Delsarte–Yudin bounds for 39 particles on the sphere S³ with the exponential repulsion exp(−2.5r)

N = 39 classical particles lie on the unit sphere in ℝ⁴, and r is the chord between two. The energy E sums exp(−2.5r) over all 741 pairs, and E₀ is its minimum.

Bounds are rounded outwards (lower ones down, upper ones up). Gaps come from the printed bounds.

Write exp(−2.5r) as f(t), with t = x·y = 1 − r²/2. The zonal polynomials of S³ are P₁ = t, P₂ = (4t² − 1)/3, P₃ = 2t³ − t, P₄ = (16t⁴ − 12t² + 1)/5, P₅ = (16t⁵ − 16t³ + 3t)/3, P₆ = (64t⁶ − 80t⁴ + 24t² − 1)/7, P₇ = 16t⁷ − 24t⁵ + 10t³ − t, … By the addition theorem, each structure factor S_k = 1 + (2/39) Σ_pairs P_k(t) is a sum of squares. For h = Σ c_k P_k,
E = 760.5 c₀ − 19.5 h(1) + Σ_pairs (f − h) + 19.5 Σ_(k≥1) c_k S_k,
so E₀ ≥ 760.5 c₀ − 19.5 h(1) if h ≤ f and c₁, c₂, … ≥ 0.

Where should h touch f? The uniform moments are ⟨t^j⟩ = 0, 1/4, 0, 1/8, 0, 5/64, 0, … If S₁ to S_m vanished, a particle's 38 partners would have Σ t^j = 39⟨t^j⟩ − 1 = −1, 35/4, −1, 31/8, −1, 131/64, −1, … up to j = m. Rule m, the Gauss or Radau quadrature for these sums, puts w partners at each root t of a polynomial. As f's derivatives are nonnegative, its Hermite interpolant there is an h ≤ f. Each has c_k ≥ 0, and proves E₀ ≥ 19.5 Σ w f. The last column is the rule's own 1 + Σ w P_(m+1)(t), which no real configuration can make negative. All entries are calculated from the unrounded t and w.
m | polynomial | t (w) | f(t) | lower bound | S_(m+1)
1 | 38t + 1 | −1/38 (38) | 0.02783 | 20.6 | −12
2 | (t + 1)(148t − 31) | −1 (7.41), 0.209 (30.59) | 0.006738, 0.04313 | 26.70 | −12
3 | 136t² + 12t − 31 | −0.524 (18.29), 0.435 (19.71) | 0.01273, 0.07018 | 31.50 | −5.7
4 | (t + 1)(186t² − 38t − 31) | −1 (2.53), −0.319 (20.23), 0.523 (15.24) | 0.006738, 0.01725, 0.08700 | 32.998 | −5.3
5 | 50t³ + 12t² − 21t − 2 | −0.737 (8.41), −0.092 (17.95), 0.589 (11.64) | 0.009476, 0.02485, 0.1036 | 33.760 | −2.0
6 | (t + 1)(304t³ + 6t² − 114t − 1) | −1 (0.95), −0.618 (10.23), −0.009 (16.25), 0.607 (10.57) | 0.006738, 0.01114, 0.02870, 0.1090 | 33.9004 | 0.32
At m = 7, 144t⁴ + 160t³ − 48t² − 60t − 1 has a root outside (−1, 1). Rule 6 has S₈ = 6.5, S₉ = −0.26, S₁₀ = −0.88, S₁₁ = 0.16, S₁₂ = 1.9.

For an explicit h of degree 6, round the nodes to −1, −0.6, −0.6, 0, 0, 0.6, 0.6 (doubled where h is tangent). Calculated unrounded and shown to 7 decimals, f's divided differences are
order 0: 0.0067379, 0.0114229, 0.0114229, 0.0291432, 0.0291432, 0.1068779, 0.1068779
order 1: 0.0117124, 0.015964, 0.0295338, 0.0515184, 0.1295579, 0.2987329
order 2: 0.010629, 0.0226164, 0.0366409, 0.1300659, 0.2819583
order 3: 0.0119874, 0.0233741, 0.0778541, 0.2531541
order 4: 0.0113867, 0.0454, 0.1460833
order 5: 0.0212583, 0.0839027
order 6: 0.0391528
h = 0.0067379 + 0.0117124(t + 1) + 0.010629(t + 1)(t + 0.6) + 0.0119874(t + 1)(t + 0.6)² + 0.0113867(t + 1)(t + 0.6)²t + 0.0212583(t + 1)(t + 0.6)²t² + 0.0391528(t + 1)(t + 0.6)²t²(t − 0.6)
= 0.0291432 + 0.0515184t + 0.0539606t² + 0.0476491t³ + 0.0675517t⁴ + 0.0839027t⁵ + 0.0391528t⁶
= 0.0541361 + 0.1015626 P₁ + 0.0949858 P₂ + 0.0657759 P₃ + 0.0364039 P₄ + 0.0157318 P₅ + 0.0042823 P₆.
Here f − h = (t + 1)(t + 0.6)²t²(t − 0.6)² f⁽⁷⁾(ξ)/5040 ≥ 0, h(1) = 0.372878 and E₀ ≥ 33.899.

Rule 6 violates S₉ ≥ 0. Linear programs go further, with h ≤ f proved in interval arithmetic.
degree | k > 6 held at S_k ≈ 0 | nearest shells t (w) with w ≥ 0.01, uncertified | lower bound | next S_k ≤ −0.002 (k ≤ 22) | seconds
9 | 9 | −0.615 (10.22), −0.008 (16.21), 0.607 (10.55) | 33.9014 | S₁₀ = −1.1 | 0.06
10 | 9, 10 | −0.324 (3.28), 0.017 (14.69), 0.609 (10.41) | 33.9107 | S₁₁ = −0.63 | 0.07
11 | 9, 10, 11 | −0.197 (5.35), 0.046 (12.19), 0.61 (10.32) | 33.9154 | S₁₈ = −0.17 | 0.07
18 | 9, 10, 11, 18 | −0.195 (5.4), 0.046 (12.13), 0.61 (10.32) | 33.9155 | – | 0.09

The best of 1000 numerical descents has, numerically, 14 kinds of site, with t from −1 to 0.703. Its verified energy gives 33.9155 ≤ E₀ ≤ 33.9972. Random positions average 42.938, so the correlation energy (the amount that the upper bound saves) is 8.941. Relative to the correlation energy, the gap is 150% at degree 1, 82% at 2, 28% at 3, 11% at 4, 2.7% at 5, 1.1% at 6, 1.1% at 9, 0.97% at 10, 0.91% at 11 and 0.91% at 18.

Of the remaining gap of 0.0817, Σ (f − h) supplies 50.7% (all shares are uncertified, and from unrounded values). Here the trial's pairs are assigned to the relaxed optimum's nearest shell in t:
r | partners, relaxed | partners, trial | share of gap
0.883 | 10.3 | 10.36 | 40.1%
1.381 | 12.1 | 10 | 6.4%
1.546 | 5.40 | 7.69 | 0.6%
1.810 | 9.21 | 8.67 | 2.2%
1.991 | 0.51 | 0.92 | 1.4%
2.000 | 0.44 | 0.36 | under 0.1%
The S_k supply 49.3%, with 7.5% from those that the next table leaves out. Forbidding P_k at degree 18 adds the last column to the relative gap. A 0 means zero within the solvers' tolerance.
k | c_k | relaxed S_k | trial S_k | share of gap | loss
1 | 0.101 | 0 | 6.6×10⁻⁹ | under 0.1% | 286%
2 | 0.0946 | 0 | 0.00055 | 1.3% | 129%
4 | 0.0359 | 0 | 0.0014 | 1.2% | 24%
5 | 0.0152 | 0 | 0.021 | 7.8% | 9.0%
6 | 0.00401 | 0 | 0.15 | 14.6% | 1.1%
7 | 0 | 0.75 | 1.4 | 0% | 0
8 | 0 | 5.5 | 3.8 | 0% | 0
9 | 0.000648 | 0 | 0.49 | 7.5% | 0.035%
10 | 0.000830 | 0 | 0.48 | 9.4% | 0.13%

No slack term can exceed the gap, so a ground state has every r ≥ 0.39 (by interval bounds on the last f − h; the trial's least is 0.771) and S₁ ≤ 0.0817/(19.5c₁) ≤ 0.042, or |Σx| ≤ 1.3.